Bosons with three-body repulsion on the zincblende lattice at filling 1

Each site of the infinite zincblende lattice (the diamond net, with A and B sites alternating) holds any number of bosons, n = b†b. An A site (1/2 of all) has 4 neighbours, and a B site has 4 neighbours.
H = −Σ_⟨ij⟩ K_ij + Σ u_i, with K_ij = b_i†b_j + h.c. and u = (3/2)n(n − 1) + 2n(n − 1)(n − 2), to which B sites add 4n.
Bound e, the lowest energy per site at mean density ⟨n⟩ = 1.

Bounds and percentage ranges are rounded outwards (lower ends down, upper ends up). Gaps and other percentages come from the printed numbers.

Anderson's bound writes H as a sum of overlapping cluster Hamiltonians h, each at least its lowest level. Single bonds need no chemical potential here. Each h conserves N = Σ n, so small N can be diagonalized (levels at or near the minimum are rounded down, to certified floors). For the tail of large N, h is bounded by a sum of one-site floors, since ±K_ij ≤ n_i + n_j.
A bond, from A to B, has h = −K₁₂ + ¼u₁ + ¼u₂. On |0, 2⟩, |1, 1⟩, |2, 0⟩ it is [11/4, −√2, 0; −√2, 1, −√2; 0, −√2, 3/4]. For N = 0…3 the lowest levels are 0, −0.618, −0.8272, −0.284. For whole n the floor is 0.5n³ − 1.125n² − 0.375n ≥ n − 3.25 on A and 0.5n³ − 1.125n² + 0.625n ≥ n − 1.25 on B, so h ≥ N − 4.5, which is at least −0.5 from N = 4 on. So e ≥ 2 × (−0.8272) ≥ −1.655.

For the star of bonds around an A site, let h be 0.51u − 0.88n at the centre, plus the mean of 0.32u − 0.09n − 1.76K over its 4 neighbours. For N = 0…7 the lowest levels are 0, −1.35, −2.024, −2.333, −2.4677, −2.4672, −2.34, −2.076, and none is below −1.653 from there to N = 11. For whole n the floor is 1.02n³ − 2.295n² − 1.365n ≥ 1.2n − 6.15 on the centre and 0.16n³ − 0.36n² + 0.0575n ≥ 1.2n − 2.445 on each of 4 tips, so h ≥ 1.2N − 15.93, which is at least −1.53 from N = 12 on.
For the star of bonds around a B site, let h be 0.68u − 0.96n at the centre, plus the mean of 0.49u − 0.17n − 2.24K over its 4 neighbours. For N = 0…10 the lowest levels are 0, −0.579, −1.06, −1.439, −1.708, −1.854, −1.851, −1.66, −1.222, −0.424, 0.835. For whole n the floor is 1.36n³ − 3.06n² + 1.22n ≥ 1.4n − 1.88 on the centre and 0.245n³ − 0.55125n² − 0.29625n ≥ 1.4n − 3.6375 on each of 4 tips, so h ≥ 1.4N − 16.43, which is at least −1.03 from N = 11 on.
The stars add up to H with u replaced by u − 1.05n, so e ≥ 1.05 + 1/2 × (−2.4677) + 1/2 × (−1.854) ≥ −1.111.

Trial states bound e from above. The best Gutzwiller product of one-site states that was found has probabilities P(0), P(1), … ≈ 0.117, 0.510, 0.352, 0.021, <0.001, … with |⟨b⟩| = 1.00 on A, and 0.414, 0.456, 0.124, 0.006, <0.001, … with |⟨b⟩| = 0.82 on B. From its unrounded amplitudes, on-site energy 2.451 and hopping −3.265 give e ≤ −0.814. Products of clusters of 2 sites, holding 1/4 of the bonds, give −0.833. Those of 4 sites, holding 3/8 of the bonds, give −0.844.

In the table, a cluster's bonds first have equal weights within a class, each with its share of its ends. Then each u, n and bond gets its own weight. The chemical potential is optimized for every entry. Sectors up to the listed N are certified one by one, on symmetric states, which hold the lowest level by Perron–Frobenius. A double star is a bond and every bond that touches it. Gaps from the reweighted bounds to −0.844 are relative to T = 3.28, the size of the hopping energy in the cluster product.
clusters | sites | N ≤ | states in the largest sector | e ≥ (equal) | e ≥ (reweighted) | gap | seconds
bonds | 2 | 24 | 25 | −1.655 | −1.655 | 25% | 0.05
stars | 5, 5 | 12 | 155 | −1.121 | −1.110 | 8.1% | 0.4
hexagons | 6 | 12 | 1103 | −1.144 | −1.144 | 9.1% | 0.1
double stars | 8 | 19 | 40898 | −1.057 | −1.033 | 5.8% | 18

Once averaged over the lattice's symmetries, a state has the same ⟨n⟩, ⟨u⟩ and ⟨K⟩ throughout each class, and reweighting exploits that. The optimum of the equally weighted double stars has these uncertified averages:
part | averages | its best share of the class's u or K
α: 1 B site of degree 4 | ⟨n⟩ = 0.72, ⟨u⟩ = 3.33 | 0.74
β: 1 A site of degree 4 | ⟨n⟩ = 1.28, ⟨u⟩ = 1.45 | 0.66
γ: 3 B sites of degree 1 | ⟨n⟩ = 0.70, ⟨u⟩ = 3.16 | 0.26
δ: 3 A sites of degree 1 | ⟨n⟩ = 1.30, ⟨u⟩ = 1.40 | 0.34
1 bond α–β | ⟨K⟩ = 1.58 | 0.29
3 bonds β–γ | ⟨K⟩ = 1.71 | 0.33
3 bonds α–δ | ⟨K⟩ = 1.73 | 0.38
After reweighting, ⟨u⟩ = 3.27 on B sites, ⟨u⟩ = 1.44 on A sites and ⟨K⟩ = 1.69 on bonds. Leaving the weights of n, of u or of the bonds unoptimized gives −1.035, −1.042 or −1.053. With all weights free, also making equivalent sites agree on every P(n) up to n = 4 gives −1.032. At the reweighted optimum (−1.033) the 8-site cluster has N = 8. Thus −1.032 ≤ e ≤ −0.844, and the Gutzwiller bound is too high by 0.91% to 6.7% of T.

With the hopping scaled by s, using reweighted stars:
s | e ≥ | Gutzwiller e ≤ | its largest |⟨b⟩|
1/4 | 1.178 | 1.283 | 0.81
1/2 | 0.515 | 0.694 | 0.92
3/4 | −0.275 | −0.024 | 0.97
5/4 | −1.977 | −1.650 | 1.01
3/2 | −2.872 | −2.517 | 1.02
2 | −4.717 | −4.310 | 1.02
As e is concave in s, the true hopping energy at s = 1 is at least (−4.717 + 0.844)/1 = −3.873 and at most (−0.844 − 0.515)/0.5 = −2.718.